Effective mass along ∇x from the ground state's density, in a hexagonal lattice with plane group p6

In the infinite continuum, H = −∇² + (∇²√ρ)/√ρ has ground state √ρ, where

ρ = 1 + 0.1 C₁ − 0.15 C₂ − 0.15 C₃
C₁ = cos(2x − y) + cos(x − 2y) + cos(x + y)
C₂ = cos 2x + cos 2y + cos(2x − 2y)
C₃ = cos(3x − y) + cos(2x − 3y) + cos(x + 2y)

The coordinates are the phases of the reciprocal basis vectors, in which ∇² = ∂x² + ∂x∂y + ∂y². For small k along ∇x the lowest band is φ|k|². Bound φ = m/m*, which is also a mean-field condensate's superfluid fraction at this density.

Bounds are rounded outwards (lower ones down, upper ones up). Percentages come from the printed numbers.

For periodic u, the state √ρ exp(iκ(x + u)) has energy κ²J, where J = ⟨ρ|∇(x + u)|²⟩ is a mean over the cell. The best u is exact to order κ², so φ = min J. Subdividing the cell proves 0.39 ≤ ρ ≤ 1.76, so φ ≥ 0.39. By Cauchy–Schwarz, any conserved current also gives a lower bound. A uniform one gives φ ≥ 1/⟨1/ρ⟩ ≥ 0.90. At fixed x, ρ averages to 1 − 0.15 cos 2x, so the best u(x) gives the harmonic mean of that, φ ≤ 0.989.

Any u has a residual r = ∇·ρ∇(x + u), and correcting it would lower J by exactly ⟨r (−∇·ρ∇)⁻¹ r⟩. Replacing ρ there by its extremes puts the minimum between J − R/0.39 and J − R/1.76, where R = ⟨r (−∇²)⁻¹ r⟩. These 38 waves are needed, with −∇²f = tf:

wave | t | mean square
f₁ = sin(2x − y) | 3 | 1/2
f₂ = sin(x + y) | 3 | 1/2
f₃ = sin 2x | 4 | 1/2
f₄ = sin(2x − 2y) | 4 | 1/2
f₅ = sin 2y | 4 | 1/2
f₆ = sin(3x − y) | 7 | 1/2
f₇ = sin(2x − 3y) | 7 | 1/2
f₈ = sin(x + 2y) | 7 | 1/2
f₉ = sin x | 1 | 1/2
f₁₀ = sin(x − y) | 1 | 1/2
f₁₁ = sin y | 1 | 1/2
f₁₂ = sin(x − 2y) | 3 | 1/2
f₁₃ = sin(3x − 2y) | 7 | 1/2
f₁₄ = sin(2x + y) | 7 | 1/2
f₁₅ = sin(x − 3y) | 7 | 1/2
f₁₆ = sin 3x | 9 | 1/2
f₁₇ = sin(3x − 3y) | 9 | 1/2
f₁₈ = sin 3y | 9 | 1/2
f₁₉ = sin(4x − 2y) | 12 | 1/2
f₂₀ = sin(2x + 2y) | 12 | 1/2
f₂₁ = sin(4x − y) | 13 | 1/2
f₂₂ = sin(4x − 3y) | 13 | 1/2
f₂₃ = sin(3x + y) | 13 | 1/2
f₂₄ = sin(x − 4y) | 13 | 1/2
f₂₅ = sin 4x | 16 | 1/2
f₂₆ = sin(4x − 4y) | 16 | 1/2
f₂₇ = sin 4y | 16 | 1/2
f₂₈ = sin(5x − 2y) | 19 | 1/2
f₂₉ = sin(5x − 3y) | 19 | 1/2
f₃₀ = sin(3x + 2y) | 19 | 1/2
f₃₁ = sin(2x + 3y) | 19 | 1/2
f₃₂ = sin(5x − y) | 21 | 1/2
f₃₃ = sin(5x − 4y) | 21 | 1/2
f₃₄ = sin(4x + y) | 21 | 1/2
f₃₅ = sin(x + 4y) | 21 | 1/2
f₃₆ = sin(x − 5y) | 21 | 1/2
f₃₇ = sin(6x − 2y) | 28 | 1/2
f₃₈ = sin(2x + 4y) | 28 | 1/2

∇x·∇C₁ = −1.5 f₁ − 1.5 f₂, ∇x·∇C₂ = −2 f₃ − f₄ − f₅ and ∇x·∇C₃ = −2.5 f₆ − 0.5 f₇ − 2 f₈. So u = 0 has r = −0.15 f₁ − 0.15 f₂ + 0.3 f₃ + 0.15 f₄ + 0.15 f₅ + 0.375 f₆ + 0.075 f₇ + 0.3 f₈ and R = 0.15²×(1/2)/3 + 0.15²×(1/2)/3 + 0.3²×(1/2)/4 + 0.15²×(1/2)/4 + 0.15²×(1/2)/4 + 0.375²×(1/2)/7 + 0.075²×(1/2)/7 + 0.3²×(1/2)/7 ≈ 0.04125, giving 0.894 ≤ φ ≤ 0.977, which gains nothing from below. Next vary u in f₁, f₃, f₆ and f₈.

−∇·(C₁∇f₁) = (3/4) f₂ + (3/4) f₁₂ + (9/4) f₁₆ + (9/4) f₁₇ + 3 f₁₉
−∇·(C₂∇f₁) = (3/2) f₇ + (3/2) f₁₄ + 3 f₂₁ + 3 f₂₂
−∇·(C₃∇f₁) = (3/4) f₉ + (3/4) f₁₅ + (9/4) f₂₃ + 3 f₂₆ + (15/4) f₂₈
−∇·(C₁∇f₃) = 2 f₈ + (1/2) f₁₀ + (1/2) f₁₁ + 2 f₁₃ + (7/2) f₂₁ + (7/2) f₂₃
−∇·(C₂∇f₃) = f₄ + f₅ + 3 f₁₉ + 3 f₂₀ + 4 f₂₅
−∇·(C₃∇f₃) = (1/2) f₁₀ + (3/2) f₁₈ + (5/2) f₂₂ + 4 f₃₀ + (9/2) f₃₂
−∇·(C₁∇f₆) = 2 f₄ + (5/4) f₉ + (11/4) f₁₄ + (17/4) f₂₂ + 5 f₂₅ + (23/4) f₂₈
−∇·(C₂∇f₆) = (3/2) f₂ + f₁₀ + 3 f₁₇ + 4 f₂₃ + (11/2) f₂₉ + 6 f₃₂
−∇·(C₃∇f₆) = (7/4) f₇ + (7/4) f₈ + (21/4) f₃₃ + (21/4) f₃₄ + 7 f₃₇
−∇·(C₁∇f₈) = 2 f₃ + (5/4) f₁₁ − (11/4) f₁₅ + (17/4) f₂₃ + 5 f₂₇ + (23/4) f₃₁
−∇·(C₂∇f₈) = f₉ − (3/2) f₁₂ + 3 f₁₆ − 4 f₂₄ + (11/2) f₃₀ + 6 f₃₅
−∇·(C₃∇f₈) = (7/4) f₆ − (7/4) f₇ + (21/4) f₃₄ − (21/4) f₃₆ + 7 f₃₈

With coefficients c₁, c₃, c₆ and c₈, J = 1 + 0.15 c₁ − 0.3 c₃ − 0.375 c₆ − 0.3 c₈ + 1.5 c₁² + 2 c₃² + 0.2 c₃c₈ + 3.5 c₆² − 0.2625 c₆c₈ + 3.5 c₈². Near its minimum, u = −0.05 f₁ + 0.073 f₃ + 0.055 f₆ + 0.043 f₈ has J ≈ 0.9685 and
r = −0.133875 f₂ − 0.0006 f₃ + 0.14995 f₄ + 0.16095 f₅ + 0.0012875 f₆ + 0.0669 f₇ − 0.0011625 f₈ − 0.00605 f₉ + 0.010075 f₁₀ − 0.009025 f₁₁ − 0.005925 f₁₂ − 0.0146 f₁₃ − 0.026375 f₁₄ + 0.0062 f₁₅ + 0.0306 f₁₆ + 0.036 f₁₇ + 0.016425 f₁₈ + 0.04785 f₁₉ + 0.03285 f₂₀ − 0.04805 f₂₁ − 0.0185 f₂₂ − 0.0277 f₂₃ − 0.0258 f₂₄ + 0.0163 f₂₅ − 0.0225 f₂₆ − 0.0215 f₂₇ − 0.05975 f₂₈ + 0.045375 f₂₉ + 0.079275 f₃₀ − 0.024725 f₃₁ + 0.098775 f₃₂ + 0.0433125 f₃₃ + 0.077175 f₃₄ + 0.0387 f₃₅ − 0.0338625 f₃₆ + 0.05775 f₃₇ + 0.04515 f₃₈.
Then R ≈ 0.0109 (its largest parts being 30% from f₅, 27% from f₂ and 26% from f₄), so 0.940 ≤ φ ≤ 0.963. The best u has the symmetry of ∇x·∇ρ, and all such waves up to a cutoff give:

symmetrized waves in u | J ≤ | φ ≥ | φ ≤ | width/(1 − φ) | time
15 with t ≤ 7 | 0.9590 | 0.9540 | 0.9579 | 9.0% | 0.9 ms
36 with t ≤ 19 | 0.9577 | 0.9558 | 0.9573 | 3.5% | 0.9 ms
81 with t ≤ 43 | 0.956886 | 0.956808 | 0.956869 | 0.14% | 4 ms
180 with t ≤ 97 | 0.95685086 | 0.95685004 | 0.95685068 | 0.0015% | 6 ms

So 1.04509514 ≤ m*/m ≤ 1.04509585. Second order in ρ − 1 gives 1 − 0.04125, which is provably too high, by about 4.4% of 1 − φ.

Changing the modulation gives:

ρ | second order | certified φ
1 + 0.05 C₁ − 0.075 C₂ − 0.075 C₃ | 0.9897 | [0.9896, 0.9897]
1 − 0.05 C₁ + 0.075 C₂ + 0.075 C₃ | 0.9897 | [0.9894, 0.9895]
1 − 0.15 C₂ − 0.15 C₃ | 0.9663 | [0.9620, 0.9621]
1 + 0.1 C₁ − 0.15 C₃ | 0.9756 | [0.9741, 0.9742]
1 + 0.1 C₁ − 0.15 C₂ | 0.9756 | [0.9740, 0.9741]